Relaxation rate of a kinetically constrained spin chain

In equilibrium the sites of an infinite chain independently hold 0 or 1, with probabilities 1/2 and 1/2. Site i is redrawn at rate 1 in the surroundings 0·01, 0·11, 1·00, 1·10, 1·11 (the dot is site i), and is frozen otherwise. Bound the generator's gap Δ.

All bounds are rounded outwards (lower ones down, upper ones up). The percentage width comes from the printed bounds.

Minus the generator is H = Σhᵢ, where hᵢ = g(1 − average over site i), and the rate g depends on the context, which is written with a dot for that site. A site with 11 on its right is always mobile, so that string can spread to free any site, and only constants are invariant.

On 2 free sites (in parentheses) between fixed ones, the nonzero blocks of H are
0(00,01)01 (and 1 more with this spectrum): [[1,−1], [−1,1]]/2, eigenvalues 0, 1
0(00,01,10,11)10 (and 3 more with this spectrum): [[1,0,−1,0], [0,1,0,−1], [−1,0,2,−1], [0,−1,−1,2]]/2, characteristic polynomial x(x − 1)(2x² − 4x + 1), eigenvalues 0, (2 − √2)/2, 1, (2 + √2)/2
0(00,01,10,11)11: [[2,−1,−1,0], [−1,2,0,−1], [−1,0,2,−1], [0,−1,−1,2]]/2, eigenvalues 0, 1 (×2), 2
1(01,10,11)10: [[1,0,−1], [0,1,−1], [−1,−1,2]]/2, eigenvalues 0, 1/2, 3/2

On 3 free sites, the slowest blocks of H are
1(000,001,010,011,100,101,110,111)01: [[2,−1,0,0,−1,0,0,0], [−1,1,0,0,0,0,0,0], [0,0,1,0,0,0,−1,0], [0,0,0,1,0,0,0,−1], [−1,0,0,0,3,−1,−1,0], [0,0,0,0,−1,2,0,−1], [0,0,−1,0,−1,0,2,0], [0,0,0,−1,0,−1,0,2]]/2, characteristic polynomial x(x − 1)(4x² − 6x + 1)(4x⁴ − 18x³ + 25x² − 11x + 1), eigenvalues 0, 0.122, (3 − √5)/4, 0.590, 1, …
1(000,001,010,011,100,101,110,111)10: [[2,0,−1,0,−1,0,0,0], [0,1,0,−1,0,0,0,0], [−1,0,3,−1,0,0,−1,0], [0,−1,−1,3,0,0,0,−1], [−1,0,0,0,1,0,0,0], [0,0,0,0,0,1,0,−1], [0,0,−1,0,0,0,2,−1], [0,0,0,−1,0,−1,−1,3]]/2, characteristic polynomial x(64x⁷ − 512x⁶ + 1616x⁵ − 2576x⁴ + 2200x³ − 984x² + 209x − 16), eigenvalues 0, 0.172, 0.332, 0.590, 1.12, …

Upper bounds. A test function Σₓe^(ikx)uₓ gives Δ ≤ f/S, its Dirichlet form over its variance, per site. Below, [w] is 1 where the string w occurs and 0 elsewhere. For u = [000000] at k = 0, f sums probability × rate × |change|² over one direction of each move that contributes: 00000(1→0)01 1/256 × 1/2 × 4; 00000(1→0)11 1/256 × 1/2 × 1; 10000(1→0)01 1/256 × 1/2 × 1; 1(1→0)00000 1/128 × 1/2 × 1. S is the Fourier sum of the covariances at all distances. The best few distinct bounds from each length of string, with k the best multiple of π/2 or π/3 for each u:
u | mean | covariance at distance 0, 1, … | k | S | f | Δ ≤
[0] | 1/2 | 1/4 | 0 | 1/4 | 5/32 | 5/8
[00] | 1/4 | 3/16, 1/16 | 0 | 5/16 | 3/16 | 3/5
[01] | 1/4 | 3/16, −1/16 | π | 5/16 | 7/32 | 7/10
[000] | 1/8 | 7/64, 3/64, 1/64 | 0 | 15/64 | 1/8 | 8/15
[100] | 1/8 | 7/64, −1/64, −1/64 | π/3 | 7/64 | 1/16 | 4/7
[0000] | 1/16 | 15/256, 7/256, 3/256, 1/256 | 0 | 37/256 | 1/16 | 16/37
[00000] | 1/32 | 31/1024, 15/1024, 7/1024, 3/1024, … | 0 | 83/1024 | 1/32 | 32/83
[000000] | 1/64 | 63/4096, 31/4096, 15/4096, 7/4096, … | 0 | 177/4096 | 1/64 | 64/177
Optimizing u on 2, 3, 7, 9 sites (2, 4, 64, 256 parameters, 0.5 s) gives Δ ≤ 0.559, 0.501, 0.232, 0.203 at k = 0.

Lower bounds. Let εₘ be the least nonzero level of m consecutive terms with the worst fixed boundary. Terms more than 2 apart commute, so their products are ≥ 0, and ‖h‖ ≤ 1. Squaring the block and adding its translates, as Knabe did, then gives Δ ≥ (mεₘ − 2²)/(m − 2), which no length below makes positive. More flexibly, a semidefinite program makes Σᵢⱼhᵢhⱼ/(m − |i − j|) − γΣhᵢ/m + Y⊗1 − 1⊗Y ≥ 0 on the block, where Y acts on the excited states of m − 1 terms, within each class of strings that they connect. Over all translates Y cancels and only distant products are missing, so H² ≥ γH and Δ ≥ γ.
m | largest matrix | εₘ ≥ | that boundary | unknowns in Y | γ | seconds
3 | 8 | 0.1217 | 1…01 | 35 | fails (≈ −0.56) | 0.04
4 | 16 | 0.0840 | 0…01 | 196 | fails (≈ −0.13) | 0.06
5 | 32 | 0.0762 | 1…00 | 901 | 0.0254 | 0.5
6 | 64 | 0.0703 | 1…00 | 3845 | 0.0321 | 11
7 | 128 | 0.0583 | 1…00 | – | not run | 0.08
8 | 256 | 0.0533 | 1…00 | – | not run | 0.4

What mattered at m = 5. Each version of that inequality is limited by a worst block state (uncertified), whose products at distance 0, 1, … add up to about the best γ, in units of its energy. With Y = 0 it has 10, 5, 48, 6, 31% of its energy on successive terms, whereas Y forces equal shares.
version | % of its energy in the leading contexts | products by distance | γ
Y = 0 | 0·01: 46, 1·00: 33, 0·11: 12, 1·10: 8, the rest: 1 | 1.000, −0.211, −1.188, 0.059, 0.051 | none
no products beyond distance 2 | 0·01: 35, 0·11: 23, 1·00: 18, 1·10: 13, the rest: 11 | 1.000, −0.368, −0.869 | none
full | 1·00: 55, 0·01: 20, 1·10: 16, 0·11: 7, the rest: 2 | 1.0000, −0.8419, −0.1619, 0.0196, 0.0097 | 0.0254

So 0.0321 ≤ Δ ≤ 0.203, a width of 84% of the upper bound.